Ising model on the stuffed honeycomb lattice, with J₁, J₁′, J₃, J₃′ and h

The infinite stuffed honeycomb lattice consists of the integer points (x, y), of type A where x − y is divisible by 3 and B elsewhere, with metric R² = x² + xy + y². Each site has a spin σ = ±1, and H = Σ J σᵢσⱼ − Σ h σᵢ, counting each pair once, with couplings labelled by symmetry class.

class | R² | example | pairs per site
1 | 1 | (0,0) to (1,0), A–B | 2
1′ | 1 | (1,0) to (0,1), B–B | 1
3 | 4 | (0,0) to (2,0), A–B | 2
3′ | 4 | (−1,0) to (1,0), B–B | 1

Bound the ground-state energy per site, E₀, for (J₁, J₁′, J₃, J₃′, h) = (8, 2, 1, 9, 4), (4, 1, −2, −1, 9), (−6, 2, 3, −1, 1), (−5, 4, 5, 2, 16), (6, 2, −2, 2, 27) and (6, 3, −5, 5, 1).

With spatial averages M = ⟨σ⟩ and C = ⟨σᵢσⱼ⟩, the energy per site is E = 2J₁C₁ + J₁′C₁′ + 2J₃C₃ + J₃′C₃′ − (1/3)hM_A − (2/3)hM_B. An inequality that holds in every state of a small cluster can be averaged over all the cluster's symmetry images. That makes it a linear constraint on these moments in any configuration, periodic or not. Below, a, b, c, … are the values on a cluster's sites, in order, and brackets give the classes of their pairs. Each step adds a constraint that the last optimum violates, and minimizes E again. The steps were picked from a wider search, with the final certificate known.

For (8, 2, 1, 9, 4), E = −(4/3)M_A − (8/3)M_B + 16C₁ + 2C₁′ + 2C₃ + 9C₃′. Term by term, E ≥ −33 at the moments (M_A, M_B, C₁, C₁′, C₃, C₃′) = (1, 1, −1, −1, −1, −1).
On the pair a (−1,0), b (1,0) [types BB; in class 3′], L₁ = ⟨(1−a)(1−b)⟩ = 1 − 2M_B + C₃′ ≥ 0. It was −2 at the last optimum; now linear programming gives E ≥ −91/3 at (1, 0, −1, −1, −1, −1).
On (0,0), (2,0) [types AB; in class 3], L₂ = ⟨(1−a)(1−b)⟩ = 1 − M_A − M_B + C₃ ≥ 0. It was −1; now E ≥ −29 at (0, 0, −1, −1, −1, −1).
On the straight row a (−1,0), b (0,0), c (1,0) [types BAB; ab, bc in class 1; ac in 3′], ⟨(a+b+c)²⟩ = 3 + 4C₁ + 2C₃′ ≥ 1, as the sum is odd, so L₃ = 1 + 2C₁ + C₃′ ≥ 0. It was −2; now E ≥ −13 at (0, 0, 0, −1, −1, −1).
On (0,0), (1,0), (2,0) [types ABB; ab in 1; bc in 1′; ac in 3], (a+b+c)² ≥ 1 gives L₄ = 1 + C₁ + C₁′ + C₃ ≥ 0. It was −1; now E ≥ −37/3 at (1, 0, 0, −1, 0, −1).
The certificate is E + 37/3 = (2/3)L₁ + (4/3)L₂ + (23/3)L₃ + (2/3)L₄ + (4/3)(1 + C₁′) + (2/3)(1 + C₃′), in which no term is negative. From above, a search of periodic cells suggests σ = −1 only where x − y ≡ 1 mod 3 (3-site cell). Per cell 3 of 6, 3 of 3, 3 of 6 and 3 of 3 pairs are antiparallel, which matches the optimum, so E₀ = −37/3.
Relative to the ordering energy (a uniformly random configuration’s energy minus this one’s), 37/3, the gap went 168%, 146%, 135%, 5.4%, 0, and dropping one constraint reopens it to 11% (L₁), 114% (L₃) or 5.4% (L₄). Dropping just L₂ costs nothing. For general couplings the multipliers are h/6 on L₁, h/3 on L₂, (6J₁ − 6J₃ + h)/6 on L₃, (6J₃ − h)/3 on L₄, (3J₁′ − 6J₃ + h)/3 on (1 + C₁′) and (3J₃ + 3J₃′ − 3J₁ − h)/3 on (1 + C₃′). Varying h alone, the proof holds for 0 ≤ h ≤ 6.

For (4, 1, −2, −1, 9), E = −3M_A − 6M_B + 8C₁ + C₁′ − 4C₃ − C₃′. With L₁ to L₄, E ≥ −23 at (1, 1, −1, −1, 1, 1).
On (0,0), (1,0) [types AB; in class 1], L₅ = ⟨(1−a)(1−b)⟩ = 1 − M_A − M_B + C₁ ≥ 0. It was −2; now E ≥ −17 at (−1, 1, −1, −1, 1, 1).
On the sites of L₂, L₆ = ⟨(1+a)(1−b)⟩ = 1 + M_A − M_B − C₃ ≥ 0. It was −2; now E ≥ −14 at (0, 0, −1, −1, 1, 1).
On (0,0), (1,0), (0,1) [types ABB; ab, ac in 1; bc in 1′], (a+b+c)² ≥ 1 gives L₇ = 1 + 2C₁ + C₁′ ≥ 0. It was −2; now E ≥ −12 at (0, 0, −1, 1, 1, 1).
On the sites of L₄, (a+b−c)² ≥ 1 gives L₈ = 1 + C₁ − C₁′ − C₃ ≥ 0. It was −2; now E ≥ −11 at (1/3, 1/3, −1/3, −1/3, 1, 1).
On a (1,−1), b (0,0), c (1,0), d (2,0), e (0,1) [types BABBB; ab, bc, be in 1; ac, cd, ce in 1′; ad, ae, de in a further class 2, with R² = 3; bd in 3], ⟨(2a+3b+2c−d+2e−3)²⟩ = 31 − 18M_A − 30M_B + 36C₁ + 12C₁′ − 6C₃ ≥ 1, so L₉ = 5 − 3M_A − 5M_B + 6C₁ + 2C₁′ − C₃ ≥ 0. It was −4/3; now E ≥ −19/2 at (1/2, 1/2, 0, 0, 1, 1).
The certificate is E + 19/2 = (3/8)L₆ + (5/4)L₈ + (9/8)L₉ + (5/4)(1 − C₃) + (1 − C₃′). Take σ = −1 only at (0,0), (2,0), (0,2), with periods (2,2), (−2,4) (12-site 2×2 cell). Per cell 12 of 24, 6 of 12, 0 of 24 and 0 of 12 pairs are antiparallel, which matches the optimum, so E₀ = −19/2.
Relative to the ordering energy, 19/2, the gap went 142%, 79%, 47%, 26%, 16%, 0, and dropping one constraint reopens it to 7.9% (L₆), 26% (L₈) or 16% (L₉). The simpler choice of σ = −1 only where x + y ≡ 0 mod 2 (6-site cell) has moments (0, 0, −1/3, −1/3, 1, 1), so the certificate's nonzero term is L₉ = 4/3, and it lies (9/8)·(4/3) = 3/2 above the lower bound.

For (−6, 2, 3, −1, 1), E = −(1/3)M_A − (2/3)M_B − 12C₁ + 2C₁′ + 6C₃ − C₃′. With L₁ to L₉, E ≥ −64/3 at (−1, 1, 1, −1, −1, 1).
On (1,0), (0,1) [types BB; in class 1′], L₁₀ = ⟨(1−a)(1−b)⟩ = 1 − 2M_B + C₁′ ≥ 0. It was −2; now E ≥ −21 at (0, 0, 1, −1, −1, 1).
On the sites of L₇, (b+c−a)² ≥ 1 gives L₁₁ = 1 − 2C₁ + C₁′ ≥ 0. It was −2; now E ≥ −52/3 at (−1, 1, 1, 1, −1, 1).
On the sites of L₅, L₁₂ = ⟨(1+a)(1−b)⟩ = 1 + M_A − M_B − C₁ ≥ 0. It was −2; now E ≥ −17 at (0, 0, 1, 1, −1, 1).
On the sites of L₄, (a−b+c)² ≥ 1 gives L₁₃ = 1 − C₁ − C₁′ + C₃ ≥ 0. It was −2; now E ≥ −106/9 at (−1/3, 1/3, 1/3, −1/3, −1, 1).
On the sites of L₉, ⟨(2a−3b+2c−d+2e−1)²⟩ = 23 + 6M_A − 10M_B − 36C₁ + 12C₁′ + 6C₃ ≥ 1, so L₁₄ = 11 + 3M_A − 5M_B − 18C₁ + 6C₁′ + 3C₃ ≥ 0. It was −8/3; now E ≥ −35/3 at (0, 0, 1/3, −1/3, −1, 1).
The certificate is E + 35/3 = (11/24)L₂ + (13/3)L₁₁ + (31/12)L₁₃ + (1/24)L₁₄ + (17/6)(1 + C₃) + (1 − C₃′). Take σ = −1 only where x − y ≡ 0, 1, 5 mod 6 (6-site cell). Per cell 4 of 12, 4 of 6, 12 of 12 and 0 of 6 pairs are antiparallel, which matches the optimum, so E₀ = −35/3.
Relative to the ordering energy, 35/3, the gap went 83%, 80%, 49%, 46%, 0.95%, 0, and dropping one constraint reopens it to 4.8% (L₂), 37% (L₁₁), 44% (L₁₃) or 0.95% (L₁₄). As M_B = −(3/8)L₂ + L₁₁ + (1/4)L₁₃ − (1/8)L₁₄ + (1/2)(1 + C₃), any configuration within ε of E₀ has −3ε ≤ M_B ≤ (3/13)ε.

For (−5, 4, 5, 2, 16), E = −(16/3)M_A − (32/3)M_B − 10C₁ + 4C₁′ + 10C₃ + 2C₃′. With L₁ to L₁₄, E ≥ −50/3 at (0, 0, 1/3, −1/3, −1, −1).
On (0,0), (2,0), (0,2) [types ABB; ab, ac in 3; bc in 3′], (a+b+c)² ≥ 1 gives L₁₅ = 1 + 2C₃ + C₃′ ≥ 0. It was −2; now E ≥ −218/15 at (1/5, 2/5, 2/5, −1/5, −2/5, −1/5).
On a (0,0), b (1,0), c (2,0), d (0,1), e (1,1), f (2,1), g (0,2), k (1,2) [types ABBBABBB], add these lines, whose means follow the arrows:
  2e → 2M_A
  −(b + c + d + f + g + k) → −6M_B
  −2(be + ce + de + ef + eg + ek) − 3(ab + ad) → −18C₁
  bc + bd + cf + dg + fk + gk → 6C₁′
  3(ac + ag) → 6C₃
  bk + cg + df → 3C₃′
  bf + ck + dk + fg − 2(bg + cd) → 0, in class 2
Over 2⁸ states the least sum is −11, so L₁₆ = 11 + 2M_A − 6M_B − 18C₁ + 6C₁′ + 6C₃ + 3C₃′ ≥ 0. It was −12/5; now E ≥ −40/3 at (1/2, 1/4, 1/4, −1/2, −1/4, −1/2).
The certificate is E + 40/3 = (1/6)L₁ + (19/3)L₂ + (1/2)L₁₀ + (1/2)L₁₁ + (1/3)L₁₅ + (1/2)L₁₆. Take σ = −1 only at (0,0), (1,0), (2,1), (1,3), with periods (2,2), (−2,4) (12-site 2×2 cell). Per cell 9 of 24, 9 of 12, 15 of 24 and 9 of 12 pairs are antiparallel, which matches the optimum, so E₀ = −40/3.
Relative to the ordering energy, 40/3, the gap went 25%, 9.0%, 0, and dropping one constraint reopens it to 0.71% (L₁), 62% (L₂), 2.5% (L₁₀), 1.7% (L₁₁), 1.3% (L₁₅) or 9.0% (L₁₆). For general couplings the multipliers are (21J₃′ + 4h − 3J₁ − 3J₁′ − 21J₃)/24 on L₁, (3J₃ + 4h − 3J₁ − 3J₁′ − 3J₃′)/12 on L₂, (5J₁ + 5J₁′ + 3J₃ − 3J₃′)/8 on L₁₀, (J₁ + 9J₁′ − 9J₃ + 9J₃′)/8 on L₁₁, (3J₁ + 3J₁′ + 3J₃ + 3J₃′ − h)/6 on L₁₅ and (J₃ − J₁ − J₁′ − J₃′)/8 on L₁₆. Varying h alone, the proof holds for 15 ≤ h ≤ 18.

For (6, 2, −2, 2, 27), E = −9M_A − 18M_B + 12C₁ + 2C₁′ − 4C₃ + 2C₃′. With L₁ to L₁₆, E ≥ −35/2 at (1/2, 1/2, 0, 0, 1, 0).
On the sites of L₁₅, (b+c−a)² ≥ 1 gives L₁₇ = 1 − 2C₃ + C₃′ ≥ 0. It was −1; now E ≥ −83/5 at (1/5, 3/5, −1/5, 1/5, 3/5, 1/5).
On the sites of L₁₆, add:
  −4e → −4M_A
  −3(b + c + d + g) − 4(f + k) → −20M_B
  3(ab + ad) + be + ce + de + ef + eg + ek → 12C₁
  bd + cf + fk + gk → 4C₁′
  −3(ac + ag) → −6C₃
  bk + cg + df → 3C₃′
  bf + ck + dk + fg − 2(bg + cd) → 0, in class 2
Over 2⁸ states the least sum is −15, so L₁₈ = 15 − 4M_A − 20M_B + 12C₁ + 4C₁′ − 6C₃ + 3C₃′ ≥ 0. It was −12/5; now E ≥ −16 at (1/2, 3/4, 1/4, 1/2, 3/4, 1/2).
The certificate is E + 16 = (1/2)L₁ + 9L₅ + L₆ + L₁₀ + (3/4)L₁₇ + (1/4)L₁₈. Take σ = −1 only at (0,0), (2,0), with periods (2,2), (−2,4) (12-site 2×2 cell). Per cell 9 of 24, 3 of 12, 3 of 24 and 3 of 12 pairs are antiparallel, which matches the optimum, so E₀ = −16.
Relative to the ordering energy, 16, the gap went 9.4%, 3.8%, 0, and dropping one constraint reopens it to 3.1% (L₁), 20% (L₅), 3.1% (L₁₀), 2.7% (L₁₇) or 3.8% (L₁₈). Dropping just L₆ costs nothing. The simpler choice of σ = +1 everywhere has moments (1, 1, 1, 1, 1, 1), so the certificate's nonzero term is L₁₈ = 4, and it lies (1/4)·4 = 1 above the lower bound.

For (6, 3, −5, 5, 1), E = −(1/3)M_A − (2/3)M_B + 12C₁ + 3C₁′ − 10C₃ + 5C₃′. With L₁ to L₁₈, E ≥ −56/5 at (0, 3/10, −1/2, 0, 1/2, 0).
On a (0,0), b (1,0), c (2,0), d (0,1), e (1,1), f (2,1), g (0,2) [types ABBBABB], add:
  3ad + 2ef + ab + be + ce + de + eg → 10C₁
  bd + cf → 2C₁′
  −ag − 3ac → −4C₃
  cg + df → 2C₃′
  bf + fg − 2cd → 0, in class 2
Over 2⁷ states the least sum is −6, so L₁₉ = 3 + 5C₁ + C₁′ − 2C₃ + C₃′ ≥ 0. It was −1/2; now E ≥ −923/90 at (1/6, 3/10, −1/3, −1/3, 1/3, −1/3).
On the sites of L₁₆, add:
  −2e → −2M_A
  −(b + c + d + f + g + k) → −6M_B
  3(ab + ad) + 2(be + ce + de + ef + eg + ek) → 18C₁
  bc + bd + cf + dg + fk + gk → 6C₁′
  −3(ac + ag) → −6C₃
  bk + cg + df → 3C₃′
  bf + ck + dk + fg − 2(bg + cd) → 0, in class 2
Over 2⁸ states the least sum is −11, so L₂₀ = 11 − 2M_A − 6M_B + 18C₁ + 6C₁′ − 6C₃ + 3C₃′ ≥ 0. It was −32/15; now E ≥ −91/9 at (1, −1/3, −1/3, −1/3, 1, 1).
On a cluster of 16 sites, optimized weights (not listed), checked on all 2¹⁶ states, give L₂₁ = 51 − 9M_A − 13M_B + 81C₁ + 16C₁′ − 36C₃ + 18C₃′ ≥ 0. It was −4; now E ≥ −631/63 at (1/7, −1/21, −1/3, −1/3, 1, 1).
The certificate is E + 631/63 = (97/126)L₇ + (731/252)L₁₇ + (94/63)L₁₉ + (5/84)L₂₀ + (1/42)L₂₁. Take σ = −1 only where x + y ≡ 0 mod 2 (6-site cell). Per cell 8 of 12, 4 of 6, 0 of 12 and 0 of 6 pairs are antiparallel, and the moments are (0, 0, −1/3, −1/3, 1, 1), so −631/63 ≤ E₀ ≤ −10. The gap, (1/42)·(2/3) = 1/63, comes from L₂₁ = 2/3. The search did not close it.
Relative to the ordering energy, 10, the gap went 12%, 2.6%, 1.1%, 0.16%, and dropping one constraint widens it to 3.2% (L₇), 53% (L₁₇), 7.0% (L₁₉), 0.81% (L₂₀) or 1.1% (L₂₁). The simpler choice of σ = −1 only where x − y ≡ 1 mod 3 (3-site cell) has moments (1, 0, 0, −1, 0, −1), so the certificate's nonzero terms are L₁₉ = 1 and L₂₁ = 8, and it lies (94/63)·1 + (1/42)·8 = 106/63 above the lower bound.

The searches whose results were kept took 2 s.